The transverse-field Ising model on a polyhedron of 6 triangles and 3 quadrilaterals, at Γ = 0.5

With Pauli matrices on 8 sites, H = C − Γ Σ Xᵢ and C = Σ J ZᵢZⱼ over 15 bonds:
J = 1 on 1–2, 1–4, 1–6, 2–3, 2–7, 3–4, 3–8, 6–7, 7–8
J = −1 on 4–5, 4–6, 4–8, 5–6, 5–8, 6–8
Bound the lowest energy E₀.

Bounds are rounded outwards (lower ones down, upper ones up), and the values g(b) are rounded down before they are summed. Errors come from the printed bounds.

C is least, −15, in 2 configurations, such as {1,3,7} down. So −15 − 8×0.5 = −19 ≤ E₀ ≤ −15. Give each site half of its bonds' energy, of size at most ½Σ|J|. Xᵢ anticommutes with that, so E₀ ≥ −5×√(0.5² + 1.5²) − 3×√(0.5² + 2.5²) ≥ −15.555.

No off-diagonal element is positive, so E₀ ≥ min Hψ/ψ over configurations, for any ψ > 0 (Barta). Take ψ = r^(C/2) with r = 0.56. If flipping site i raises C by 2bᵢ, then Hψ/ψ = Σ g(bᵢ) with g(b) = −b/2 − 0.5×0.56ᵇ, which is at least −2.528 at b = 5, −1.588 at 3, −0.78 at 1, −0.393 at −1, −1.348 at −3, −6.579 at −5. The worst configuration at each value of C:
C | configurations | down spins of the worst | Hψ/ψ
−15 | 2 | {1,3,7} | 3g(5) + 5g(3) ≥ −15.524
−9 | 10 | {1,2,3,7} | 3g(5) + g(3) + 3g(1) + g(−3) ≥ −12.86
−7 | 6 | {1,2,3} | g(5) + 3g(3) + 2g(1) + 2g(−1) ≥ −9.638
−5 | 12 | {2,4,5,6} | 4g(3) + 3g(1) + g(−5) ≥ −15.271
−3 | 40 | {1} | 4g(3) + g(1) + g(−1) + 2g(−3) ≥ −10.221
−1 | 48 | {1,2,3,5} | g(3) + 4g(1) + 2g(−1) + g(−3) ≥ −6.842
1 | 54 | {4,5,6} | 2g(3) + 2g(1) + 2g(−1) + g(−3) + g(−5) ≥ −13.449
3 | 52 | {1,2,3,4} | 3g(1) + 4g(−1) + g(−5) ≥ −10.491
5 | 24 | {4} | g(1) + 5g(−1) + 2g(−3) ≥ −5.441
7 | 6 | {4,5} | g(1) + 3g(−1) + 4g(−3) ≥ −7.351
9 | 2 | {5} | 3g(−1) + 5g(−3) ≥ −7.919
So Barta's bound is E₀ ≥ −15.524.

The eigenvector certifies −15.28351 ≤ E₀ ≤ −15.28350. It has mean X ≈ 0.14, and weight ≈ 0.96 on the 2 minima of C. Optimized Barta and Rayleigh bounds, with sizes counted after symmetry, and errors from that upper end relative to the 0.2835 that it gains below −15:
  log ψ ∝ C (1 parameter): −15.513 (81%) and −15.225 (21%)
  a weight per bond (4 parameters): −15.395 (39%) and −15.239 (16%)
  + ZᵢZⱼ at distance 2 (8 parameters): −15.296 (4.4%) and −15.272 (4.1%)
  + all ZᵢZⱼ (9 parameters): −15.2931 (3.4%) and −15.2736 (3.5%)
  + any function of each bᵢ (15 parameters): −15.28406 (0.20%) and −15.28331 (0.067%)
Minimizing ⟨H⟩ subject only to ⟨O†O⟩ ≥ 0 needs no enumeration. It gives −15.329 (16%; 31 moments) with O spanned by 1 and single Paulis, −15.329 (16%; 62 moments) with bond ZZ too and −15.28394 (0.16%; 325 moments, 0.2 s) with all bond strings.

The two simple lower bounds at other fields, each retuned:
Γ | anticommutation ≥ | r | Barta ≥ | E₀ ≤
0.25 | −15.15 | 0.49 | −15.17 | −15.07
1 | −17.10 | 0.65 | −16.73 | −16.13
3 | −28.49 | 0.836 | −27.44 | −25.87
10 | −81.49 | 0.9496 | −80.99 | −80.40